Lowest level of an undecomino with free and hard walls

A B · ·
C D · ·
E F G H
I J K ·

In the union of these 11 unit squares, a particle has the energy ∫|∇ψ|² + ∮αψ², so that ∂ψ/∂n + αψ = 0 on the boundary. Here α = ∞ (hard, ψ = 0) along the left of ACEI, the right of H and the bottom of H; and α = 0 (free, or Neumann) on every other wall. Bound the lowest eigenvalue λ, in the continuum. How does λ respond to a change of one wall?

Bounds are rounded outwards (lower ones down, upper ones up). Gaps come from the printed bounds.

Along a straight run of squares, the energy per unit probability is at least the lowest level of an interval with the same length and end coefficients.

direction | runs | length | α at the ends | level ≥
along x | AB, CD | 2 | 0, ∞ | 0.616
along x | EFGH | 4 | ∞, ∞ | 0.616
along x | IJK | 3 | 0, ∞ | 0.274
along y | ACEI, BDFJ | 4 | 0, 0 | 0
along y | GK | 2 | 0, 0 | 0
along y | H | 1 | 0, ∞ | 2.467

No square's two runs are cheaper than I's, so slicing gives λ ≥ 0.274.

From above, try a piecewise bilinear ψ with these corner values:

 0 13 18  ·  ·
 0 12 17  ·  ·
 0 10 12  6  0
 0  9 11  0  0
 0  8 10 10  ·

Summed over A to K, ∫|∇ψ|² = (940 + 156 + 736 + 156 + 544 + 30 + 532 + 144 + 436 + 30 + 424)/6 = 688 and ∫ψ² = (1876 + 8178 + 1456 + 5928 + 1084 + 3984 + 2152 + 144 + 868 + 3264 + 2344)/36 = 5213/6. So λ ≤ 4128/5213 ≤ 0.7919.

Hersch's method gives each shared edge its own number p, and adds p∫ψ² over that edge to the energy on one side and −p∫ψ² on the other, which changes nothing in total. Each square then separates into intervals with these Robin coefficients at their ends (α at walls), and λ is at least the lowest square's level. The table gives each interval's two coefficients and its ground state, with rounded constants and coordinates measured within the square, and adds up the exact levels, each rounded down.

square | x ends: ground state | y ends: ground state | level ≥
A | (∞, −0.78): sin(0.795x) | (−0.07, 0): cosh(0.268(1−y)) | 0.631 − 0.072 = 0.559
B | (0.78, 0): cos(0.783(1−x)) | (−0.06, 0): cosh(0.247(1−y)) | 0.613 − 0.062 = 0.551
C | (∞, −0.8): sin(0.759x) | (−0.09, 0.07): cosh(0.163(1−y) + 0.46) | 0.576 − 0.027 = 0.549
D | (0.8, 0): cos(0.791(1−x)) | (−0.13, 0.06): cosh(0.282(1−y) + 0.22) | 0.625 − 0.080 = 0.545
E | (∞, −0.81): sin(0.741x) | (−0.07, 0.09): cos(0.117y + 0.54) | 0.548 + 0.013 = 0.561
F | (0.81, −0.08): cos(0.729x − 0.84) | (−0.1, 0.13): cos(0.130y + 0.66) | 0.531 + 0.016 = 0.547
G | (0.08, 1.57): cos(1.05x − 0.076) | (−0.47, 0): cosh(0.744(1−y)) | 1.112 − 0.554 = 0.558
H | (−1.57, ∞): sinh(1.38(1−x)) | (∞, 0): sin(πy/2) | −1.918 + 2.467 = 0.549
I | (∞, −0.83): sin(0.702x) | (0, 0.07): cos(0.262y) | 0.492 + 0.068 = 0.560
J | (0.83, −0.15): cos(0.671x − 0.89) | (0, 0.1): cos(0.311y) | 0.450 + 0.096 = 0.546
K | (0.15, 0): cos(0.378(1−x)) | (0, 0.47): cos(0.636y) | 0.142 + 0.404 = 0.546

Hence λ ≥ 0.545, set by D. Subdividing tightens this. Each row below uses the optimal p on its grid for the lower bound, and Rayleigh–Ritz with piecewise biquadratic functions for the upper one. Graded parts grow as 1:3:5:… from both ends.

parts per side | numbers p | functions | lower | upper | gap/upper | time
1 | 14 | 47 | 0.550 | 0.688 | 20% | 7 ms
2 equal | 72 | 183 | 0.577 | 0.670 | 14% | 20 ms
4 graded | 320 | 719 | 0.609 | 0.652 | 6.6% | 30 ms
8 graded | 1344 | 2847 | 0.625 | 0.644 | 3.0% | 0.1 s
16 graded | 5504 | 11327 | 0.6332 | 0.6409 | 1.2% | 0.7 s

With a single wall changed, the same two methods give these enclosures of λ, for seven of the eight walls.

wall | α | lower | upper
bottom of H | ∞ → 0 | 0.4991 | 0.4993
right of H | ∞ → 0 | 0.617 | 0.630
left of ACEI | ∞ → 0 | 0.0787 | 0.0812
top of AB | 0 → ∞ | 0.721 | 0.738
right of BD | 0 → ∞ | 0.880 | 0.911
bottom of IJK | 0 → ∞ | 0.8399 | 0.8415
top of GH | 0 → ∞ | 0.847 | 0.865